Ground-state conditions on ⟨XX + YY⟩ for the spin-1/2 XXZ model in a field on the stacked Cairo pentagonal lattice, J = (1, 1, 1, 1), Δ = 0.5, h = 3

Spins 1/2 with Pauli matrices X, Y, Z sit on the infinite stacked Cairo pentagonal lattice (identical layers directly above each other). Its 3D cell has six sites (A1, A2, B1 to B4), and B2(0,−1,0) is B2 shifted by (0,−1,0) cells. Each cell's 16 bonds form four symmetry classes:
class 1, J₁ = 1: A1–B1, A1–B2(0,−1,0), A1–B3, A1–B4, A2–B1(1,0,0), A2–B2, A2–B3, A2–B4(1,1,0) (in a layer, making sheets)
class 2, J₂ = 1: B1–B2, B3–B4(1,0,0) (in a layer, making dimers)
class 3, J₃ = 1: A1–A1(0,0,1), A2–A2(0,0,1) (between layers, making chains)
class 4, J₄ = 1: B1–B1(0,0,1), B2–B2(0,0,1), B3–B3(0,0,1), B4–B4(0,0,1) (between layers, making chains)
H = Σ J (XᵢXⱼ + YᵢYⱼ + Δ ZᵢZⱼ) − h Σ Zᵢ counts each bond once, with Δ = 0.5 and h = 3. Bound t₃, the mean of ⟨XX + YY⟩ over the class-3 bonds, from both sides, for every periodic state that has the least energy per site, e.

Bounds and ranges are rounded outwards (lower ends down, upper ends up). Widths and percentages come from the printed numbers.

Let t₁, t₂, t₃, t₄ be the means of ⟨XX + YY⟩ over each class, z₁, z₂, z₃, z₄ those of ⟨ZZ⟩ over each class and m(A), m(B) those of ⟨Z⟩ over each letter's sites. Then e = (4/3)t₁ + (1/3)t₂ + (1/3)t₃ + (2/3)t₄ + (2/3)z₁ + (1/6)z₂ + (1/6)z₃ + (1/3)z₄ − m(A) − 2m(B). Averaged over spin rotations about z, a bond has ⟨XX⟩ = ⟨YY⟩ = t/2. A ground state is stationary, ⟨[H, O]⟩ = 0 for any local O. It is also stable, ⟨P†[H, P]⟩ ≥ 0, as no local operator P can lower its energy (Bratteli–Kishimoto–Robinson). Both conditions are linear in the state, so they survive averaging over symmetries.

Call A1 site 0 and its neighbours B1, B3, B4, B2(0,−1,0), A1(0,0,1), A1(0,0,−1) sites 1 to 6. Then
  [H, X₀]/2i = −3Y₀ + 0.5 Y₀Z₁ + 0.5 Y₀Z₂ + 0.5 Y₀Z₃ + 0.5 Y₀Z₄ + 0.5 Y₀Z₅ + 0.5 Y₀Z₆ − Z₀Y₁ − Z₀Y₂ − Z₀Y₃ − Z₀Y₄ − Z₀Y₅ − Z₀Y₆
  [H, Y₀]/2i = 3X₀ − 0.5 X₀Z₁ − 0.5 X₀Z₂ − 0.5 X₀Z₃ − 0.5 X₀Z₄ − 0.5 X₀Z₅ − 0.5 X₀Z₆ + Z₀X₁ + Z₀X₂ + Z₀X₃ + Z₀X₄ + Z₀X₅ + Z₀X₆
For P = aX₀ + ibY₀, stability reads a²(3m(A) − 2z₁ − z₃ − 2t₁ − t₃) + 2ab(−3 + 2m(B) + m(A)) + b²(3m(A) − 2z₁ − z₃ − 2t₁ − t₃) ≥ 0 for all real a and b. In particular a = ±b gives 8m(A) − 4z₁ − 2z₃ − 4t₁ − 2t₃ − 6 + 4m(B) ≥ 0 and 4m(A) − 4z₁ − 2z₃ − 4t₁ − 2t₃ + 6 − 4m(B) ≥ 0.

Any state bounds e from above. These repeat a unit along the given cell vectors, perhaps with commuting or disjoint gates on top, so that interval arithmetic can evaluate them on the infinite lattice.
optimized unit | repeated by | e ≤
twelve unentangled spins | (1,0,1) (0,1,1) (0,0,2) | −2.9025
twelve spins with 32 commuting gates exp(−iθSᶻSᶻ), one a bond, in local axes | (1,0,1) (0,1,1) (0,0,2) | −3.1126
one 14-site and one 10-site cluster | (1,1,0) (1,−1,0) (0,0,2) | −3.0336
one 14-site and one 10-site cluster joined by five 4-site and two 2-site gates | (1,1,0) (1,−1,0) (0,0,2) | −3.0983

The matrix ⟨P†Q⟩ over any list of operators is positive semidefinite in every state. A ground state averaged over symmetries keeps its energy, so entries can be equated under translations and 16 point operations, and many vanish or coincide by spin symmetries and time reversal. Optimizing over the remaining entries, or moments, is a semidefinite program, whose dual certificate is verified in interval arithmetic. Lists are centred on A1 and B1, with 1 included, and reach is the sum of an operator's sites' distances from the centre, in bonds. This positivity uses X, Y, Z to reach 1 (21+18); H's own bond strings to reach 1 (18+15); other Pauli strings on bonds to reach 1 (36+30); products of spins two steps apart to reach 2 (297+234). Stability uses X, Y, Z to reach 1 (21+18); bond strings to reach 1 (54+45). The equations come from those short products O of two listed operators whose commutator needs no new moment. Each row minimizes and maximizes t₃, and also e where no trial energy is assumed.
row | constraints | moments | equations | t₃ | width, of the possible 4 | e | seconds for t₃
1 | positivity, and e at most the unentangled state's | 1370 | 0 | −1.352 to 0.241 | 40% | ≥ −3.3874 | 6
2 | positivity, and e at most the best trial state's | 1370 | 0 | −1.320 to −0.162 | 29% | ≥ −3.3874 | 6
3 | positivity and stationarity, with no trial state | 1370 | 23 | −1.366 to 1.366 | 68% | −3.3870 to 4.3334 | 4
4 | row 3, and stability for P on one site | 1370 | 23 | −1.366 to 0.994 | 59% | −3.3870 to −1.6666 | 5
5 | row 3, and stability for sums of one-site operators | 1370 | 23 | −1.365 to 0.739 | 53% | −3.3870 to −1.6666 | 6
6 | row 5, with bond strings in those sums | 1370 | 23 | −1.354 to 0.645 | 50% | −3.3862 to −1.8925 | 6
7 | row 6 without stationarity | 1370 | 0 | −1.356 to 0.658 | 50% | −3.3873 to −1.8920 | 6
8 | row 6, and e at most the best trial state's | 1370 | 23 | −1.298 to −0.210 | 27% | ≥ −3.3862 | 6
9 | row 8 with longer lists | 2961 | 23 | −1.283 to −0.275 | 25% | ≥ −3.3620 | 28

Row 9 takes X, Y, Z to reach 2 (75+66); H's own bond strings to reach 4 (108+90) for positivity. The trial energy alone (row 2) leaves a window of 1.158, stability and stationarity alone (row 6) leave 1.999, and together (row 8) they leave 1.088. With no wavefunction at all, the conditions prove e ≤ −1.8925, which is weaker than even the unentangled state.

The rows' certificates aren't printed. Row 9 gives the best lower bound on e, and a trial state the best upper one. So −3.3620 ≤ e ≤ −3.1126, which is 0.2101 to 0.4595 below the unentangled state's −2.9025.
The result is −1.283 ≤ t₃ ≤ −0.275, from row 9. The unentangled state has −0.863, and the best trial state has −0.952. Row 8 also bounds other symmetry-averaged means:
mean | proved range
t₁ | −1.041 to −0.434
t₂ | −1.393 to 0.650
t₄ | −1.241 to −0.431
XX on A1–B1(0,0,1) (2 steps apart) | 0.093 to 0.446
XX on A1–B2 (2 steps apart) | −0.405 to 0.412
XX on A1–B2(0,0,1) (3 steps apart) | −0.487 to 0.474

At other fields, row 6 needs no trial state to give:
h | t₃ | e | width of e's range, relative to its lower end
1 | −1.366 to 0.852 | −2.9638 to −0.7839 | 74%
2 | −1.365 to 0.796 | −3.1219 to −1.1995 | 62%
4 | −1.303 to 0.403 | −3.7597 to −2.7040 | 28%
5 | −1.151 to 0.107 | −4.2596 to −3.6666 | 14%
7 | −0.523 to 0.001 | −5.6992 to −5.6666 | 0.57%